A sum of squares for the Hubbard model on a star with three arms

The operator cᵢσ removes an electron of spin σ, with nᵢσ = c†ᵢσcᵢσ and nᵢ = nᵢ↑ + nᵢ↓. Summing over both spins, over all sites and over the bonds 1–2, 1–3, 1–4, H = −Σ t(c†ᵢσcⱼσ + h.c.) + Σ U nᵢ↑nᵢ↓. There are N particles. Enclose the lowest eigenvalue E₀ for
  t = 1; U = 2; N = 5

Bounds are rounded outwards (lower ones down, upper ones up). Unless stated otherwise, percentages come from the rounded numbers as printed.

The aim is to write the energy as a constant plus squares A†A, whose means cannot be negative. H is unchanged by complex conjugation, ↑ ↔ ↓ and the site permutations (2 3 4) and (2 3). Average the ground state over the group that these generate, and write ≃ between operators that then have equal means. Then H ≃ −12c†₁↑c₂↑ + 2n₁↑n₁↓ + 6n₂↑n₂↓. Take
  A₁ = 2c₁↑ − c₂↑ − 2c₃↑ − c₄↑ + n₁↓c₁↑ − n₂↓c₂↑ − n₄↓c₄↑
    A₁†A₁ = 4n₁↑ + n₂↑ + 4n₃↑ + n₄↑ + 5n₁↑n₁↓ + 3n₂↑n₂↓ + 3n₄↑n₄↓ − (2c†₁↑c₂↑ + 4c†₁↑c₃↑ + 2c†₁↑c₄↑ − 2c†₂↑c₃↑ − c†₂↑c₄↑ − 2c†₃↑c₄↑ + n₁↓c†₁↑c₂↑ + 2n₁↓c†₁↑c₃↑ + n₁↓c†₁↑c₄↑ + 2n₂↓c†₁↑c₂↑ − 2n₂↓c†₂↑c₃↑ − n₂↓c†₂↑c₄↑ + 2n₄↓c†₁↑c₄↑ − n₄↓c†₂↑c₄↑ − 2n₄↓c†₃↑c₄↑ + n₁↓n₂↓c†₁↑c₂↑ + n₁↓n₄↓c†₁↑c₄↑ − n₂↓n₄↓c†₂↑c₄↑ + h.c.) ≃ 4n₁↑ + 6n₂↑ − 16c†₁↑c₂↑ + 10c†₂↑c₃↑ + 5n₁↑n₁↓ + 6n₂↑n₂↓ − 8n₁↑c†₁↓c₂↓ − 8n₂↑c†₁↓c₂↓ + 12n₂↑c†₂↓c₃↓ − 4n₁↑n₂↑c†₁↓c₂↓ + 2n₂↑n₃↑c†₂↓c₃↓
  A₂ = 4c†₁↑ + 2c†₂↑ + c†₃↑ + c†₄↑ − n₁↓c†₁↑ + n₃↓c†₃↑ + n₄↓c†₄↑
    A₂†A₂ = 22 − 16n₁↑ − 7n₁↓ − 4n₂↑ − n₃↑ + 3n₃↓ − n₄↑ + 3n₄↓ + 7n₁↑n₁↓ − 3n₃↑n₃↓ − 3n₄↑n₄↓ − (8c†₁↑c₂↑ + 4c†₁↑c₃↑ + 4c†₁↑c₄↑ + 2c†₂↑c₃↑ + 2c†₂↑c₄↑ + c†₃↑c₄↑ − 2n₁↓c†₁↑c₂↑ − n₁↓c†₁↑c₃↑ − n₁↓c†₁↑c₄↑ + 4n₃↓c†₁↑c₃↑ + 2n₃↓c†₂↑c₃↑ + n₃↓c†₃↑c₄↑ + 4n₄↓c†₁↑c₄↑ + 2n₄↓c†₂↑c₄↑ + n₄↓c†₃↑c₄↑ − n₁↓n₃↓c†₁↑c₃↑ − n₁↓n₄↓c†₁↑c₄↑ + n₃↓n₄↓c†₃↑c₄↑ + h.c.) ≃ 22 − 23n₁↑ − 32c†₁↑c₂↑ − 10c†₂↑c₃↑ + 7n₁↑n₁↓ − 6n₂↑n₂↓ + 8n₁↑c†₁↓c₂↓ − 16n₂↑c†₁↓c₂↓ − 12n₂↑c†₂↓c₃↓ + 4n₁↑n₂↑c†₁↓c₂↓ − 2n₂↑n₃↑c†₂↓c₃↓
  A₃ = n₁↑ − 2n₂↓ (a G condition, as squares of one-body operators are called)
    A₃² = n₁↑ + 4n₂↓ − 4n₁↑n₂↓ ≃ n₁↑ + 4n₂↑ − 4n₁↑n₂↓
  A₄ = c†₁↓c†₃↑ − 3c†₃↑c†₃↓ (a Q condition, as squares of pairs c†c† are called)
    A₄†A₄ = 10 − n₁↓ − 10n₃↑ − 9n₃↓ + n₁↓n₃↑ + 9n₃↑n₃↓ − (3c†₁↓c₃↓ − 3n₃↑c†₁↓c₃↓ + h.c.) ≃ 10 − n₁↑ − 19n₂↑ − 6c†₁↑c₂↑ + n₁↑n₂↓ + 9n₂↑n₂↓ + 6n₂↑c†₁↓c₂↓
  (Σn − 5) ≃ −5 + 2n₁↑ + 6n₂↑, whose mean is 0
Let W = A₁†A₁ + A₂†A₂ + A₃² + 4A₄†A₄ + 11(Σn − 5), and compare it with the energy term by term:
operator | coefficient in W | in 6H
c†₁↑c₂↑ | −16 − 32 + 4·(−6) = −72 | −72
n₁↑n₁↓ | 5 + 7 = 12 | 12
n₂↑n₂↓ | 6 − 6 + 4·9 = 36 | 36
n₁↑ | 4 − 23 + 1 + 4·(−1) + 11·2 = 0 | 0
n₂↑c†₁↓c₂↓ | −8 − 16 + 4·6 = 0 | 0
n₂↑ | 6 + 4 + 4·(−19) + 11·6 = 0 | 0
c†₂↑c₃↑ | 10 − 10 = 0 | 0
n₁↑c†₁↓c₂↓ | −8 + 8 = 0 | 0
n₂↑c†₂↓c₃↓ | 12 − 12 = 0 | 0
n₁↑n₂↑c†₁↓c₂↓ | −4 + 4 = 0 | 0
n₂↑n₃↑c†₂↓c₃↓ | 2 − 2 = 0 | 0
n₁↑n₂↓ | −4 + 4 = 0 | 0
1 | 22 + 4·10 + 11·(−5) = 7 | 0
So 6H ≃ W − 7. As ⟨W⟩ ≥ 0, E₀ ≥ −7/6 ≥ −1.1667.

For an upper bound, take the state (unnormalized; a ket lists its sites' occupations 0, ↑, ↓ or 2, and its own creation operators stand in the order of those sites, ↑ before ↓):
  2|22↑0⟩ − 3|220↑⟩ + 4|2↑↓↑⟩ − 6|2↓↑↑⟩ − 3|↑2↑↓⟩ − 4|↑2↓↑⟩ − 5|↑↓2↑⟩ + 4|↑↓↑2⟩ + 7|↓2↑↑⟩ + 5|↓↑2↑⟩ − 5|022↑⟩ + 3|02↑2⟩ on sites 1, 2, 3 and 4, with ⟨c†₁↑c₂↑⟩ = 79/239, ⟨c†₁↓c₂↓⟩ = 41/239, ⟨c†₁↑c₃↑⟩ = 61/239, ⟨c†₁↓c₃↓⟩ = 77/239, ⟨c†₁↑c₄↑⟩ = 23/239, ⟨c†₁↓c₄↓⟩ = 51/239, ⟨n₁↑n₁↓⟩ = 65/239, ⟨n₂↑n₂↓⟩ = 121/239, ⟨n₃↑n₃↓⟩ = 75/239, ⟨n₄↑n₄↓⟩ = 25/239
This gives −2·(79/239) − 2·(41/239) − 2·(61/239) − 2·(77/239) − 2·(23/239) − 2·(51/239) = −664/239 from the hopping and 2·(65/239) + 2·(121/239) + 2·(75/239) + 2·(25/239) = 572/239 from the interaction. So ⟨H⟩ = −92/239 ≤ −0.3849.

Hence −1.1667 ≤ E₀ ≤ −0.3849, a gap of 28% of the energy that the trial state gains by hopping (2.778). Numerically (uncertified) E₀ ≈ −0.7321, so the lower bound has 56% of the slack. Of the unrounded lower bound's slack in the ground state, in shares rounded to add up, the squares in turn hold 17%, 8%, 62%, 13%.